Effective mass along ∇x from the ground state's density, in a square lattice with plane group p4gm

In the infinite continuum, H = −∇² + (∇²√ρ)/√ρ has ground state √ρ, where

ρ = 1 − 0.3 C₁ + 0.3 C₂
C₁ = sin 2x sin y − sin x sin 2y
C₂ = sin 4x sin y − sin x sin 4y

For small k along ∇x the lowest band is φ|k|². Bound φ = m/m*, which is also a mean-field condensate's superfluid fraction at this density.

Bounds are rounded outwards (lower ones down, upper ones up). Percentages come from the printed numbers.

For periodic u, the state √ρ exp(iκ(x + u)) has energy κ²J, where J = ⟨ρ|∇(x + u)|²⟩ is a mean over the cell. The best u is exact to order κ², so φ = min J. Subdividing the cell proves 0.04 ≤ ρ ≤ 1.96, so φ ≥ 0.04. By Cauchy–Schwarz, any conserved current also gives a lower bound. A uniform one gives φ ≥ 1/⟨1/ρ⟩ ≥ 0.80, and straight streamlines (Leggett) the mean of each line's harmonic mean, φ ≥ 0.84. At fixed x, ρ averages to 1, so no u(x) improves on φ ≤ 1.

Any u has a residual r = ∇·ρ∇(x + u), and correcting it would lower J by exactly ⟨r (−∇·ρ∇)⁻¹ r⟩. Replacing ρ there by its extremes puts the minimum between J − R/0.04 and J − R/1.96, where R = ⟨r (−∇²)⁻¹ r⟩. These 24 waves are needed, with −∇²f = tf:

wave | t | mean square
f₁ = cos 2x sin y | 5 | 1/4
f₂ = cos x sin 2y | 5 | 1/4
f₃ = cos 4x sin y | 17 | 1/4
f₄ = cos x sin 4y | 17 | 1/4
f₅ = sin x cos y | 2 | 1/4
f₆ = sin 2x | 4 | 1/2
f₇ = sin 2x cos 2y | 8 | 1/4
f₈ = sin 3x cos y | 10 | 1/4
f₉ = sin x cos 3y | 10 | 1/4
f₁₀ = sin 4x | 16 | 1/2
f₁₁ = sin 3x cos 3y | 18 | 1/4
f₁₂ = sin 4x cos 2y | 20 | 1/4
f₁₃ = sin 2x cos 4y | 20 | 1/4
f₁₄ = sin 5x cos y | 26 | 1/4
f₁₅ = sin x cos 5y | 26 | 1/4
f₁₆ = sin 5x cos 3y | 34 | 1/4
f₁₇ = sin 3x cos 5y | 34 | 1/4
f₁₈ = sin 6x | 36 | 1/2
f₁₉ = sin 6x cos 2y | 40 | 1/4
f₂₀ = sin 2x cos 6y | 40 | 1/4
f₂₁ = sin 5x cos 5y | 50 | 1/4
f₂₂ = sin 8x | 64 | 1/2
f₂₃ = sin 8x cos 2y | 68 | 1/4
f₂₄ = sin 2x cos 8y | 68 | 1/4

∇x·∇C₁ = 2 f₁ − f₂ and ∇x·∇C₂ = 4 f₃ − f₄. So u = 0 has r = −0.6 f₁ + 0.3 f₂ + 1.2 f₃ − 0.3 f₄ and R = 0.6²×(1/4)/5 + 0.3²×(1/4)/5 + 1.2²×(1/4)/17 + 0.3²×(1/4)/17 ≈ 0.04500, giving −0.125 ≤ φ ≤ 0.978, which gains nothing from below. Next vary u in f₁, f₂, f₃ and f₄.

−∇·(C₁∇f₁) = (1/4) f₅ − (5/4) f₈ − (5/4) f₉ + 2 f₁₀ + (9/4) f₁₁ − (5/2) f₁₂
−∇·(C₂∇f₁) = −f₆ + (1/2) f₇ − (1/4) f₉ − (3/4) f₁₁ − (7/4) f₁₅ + (11/4) f₁₇ + 3 f₁₈ − (7/2) f₁₉
−∇·(C₁∇f₂) = (1/4) f₅ − (1/2) f₆ + (5/4) f₈ − (5/4) f₉ − (9/4) f₁₁ + (5/2) f₁₃
−∇·(C₂∇f₂) = (1/2) f₇ − (1/4) f₈ − (3/4) f₁₁ + (7/4) f₁₄ − (11/4) f₁₆ + (7/2) f₂₀
−∇·(C₁∇f₃) = −2 f₆ + (5/2) f₇ + (11/4) f₈ − (15/4) f₁₁ − (19/4) f₁₄ + (23/4) f₁₆ + 6 f₁₈ − (13/2) f₁₉
−∇·(C₂∇f₃) = (9/4) f₁₁ − (17/4) f₁₆ − (17/4) f₁₇ + (25/4) f₂₁ + 8 f₂₂ − (17/2) f₂₃
−∇·(C₁∇f₄) = −(5/2) f₇ + (11/4) f₉ + (15/4) f₁₁ − (19/4) f₁₅ − (23/4) f₁₇ + (13/2) f₂₀
−∇·(C₂∇f₄) = −(1/2) f₆ + (9/4) f₁₁ + (17/4) f₁₆ − (17/4) f₁₇ − (25/4) f₂₁ + (17/2) f₂₄

With coefficients c₁, c₂, c₃ and c₄, J = 1 + 0.3 c₁ − 0.15 c₂ − 0.6 c₃ + 0.15 c₄ + 1.25 c₁² + 1.25 c₂² + 4.25 c₃² + 4.25 c₄². Near its minimum, u = −0.12 f₁ + 0.06 f₂ + 0.07 f₃ − 0.02 f₄ has J ≈ 0.955 and
r = 0.01 f₃ + 0.04 f₄ − 0.0045 f₅ − 0.09 f₆ + 0.0765 f₇ + 0.12975 f₈ − 0.003 f₉ − 0.072 f₁₀ − 0.27 f₁₁ + 0.09 f₁₂ + 0.045 f₁₃ − 0.13125 f₁₄ − 0.0345 f₁₅ + 0.285 f₁₆ + 0.19725 f₁₇ + 0.234 f₁₈ − 0.2625 f₁₉ − 0.102 f₂₀ − 0.16875 f₂₁ − 0.168 f₂₂ + 0.1785 f₂₃ + 0.051 f₂₄.
Then R ≈ 0.00575 (its largest parts being 18% from f₁₁, 18% from f₆ and 13% from f₁₈), so 0.81 ≤ φ ≤ 0.96. The best u has the symmetry of ∇x·∇ρ, and all such waves up to a cutoff give:

symmetrized waves in u | J ≤ | φ ≥ | φ ≤ | width/(1 − φ) | time
14 with t ≤ 17 | 0.96 | 0.84 | 0.96 | 222% | 0.8 ms
32 with t ≤ 40 | 0.949 | 0.913 | 0.949 | 66% | 0.9 ms
71 with t ≤ 89 | 0.9469 | 0.9368 | 0.9467 | 18% | 9 ms
158 with t ≤ 200 | 0.9461 | 0.9445 | 0.9460 | 2.8% | 2 ms
351 with t ≤ 445 | 0.94587 | 0.94567 | 0.94586 | 0.35% | 22 ms

So 1.05723 ≤ m*/m ≤ 1.05746. The table's percentages take 1 − φ as 0.05414. Second order in ρ − 1 gives 1 − 0.04500, which is provably too high, by about 17% of 1 − φ.

Changing the modulation gives:

ρ | second order | certified φ
1 − 0.15 C₁ + 0.15 C₂ | 0.9888 | [0.9883, 0.9884]
1 + 0.3 C₂ | 0.9775 | [0.9768, 0.9769]
1 − 0.3 C₁ | 0.9775 | [0.9768, 0.9769]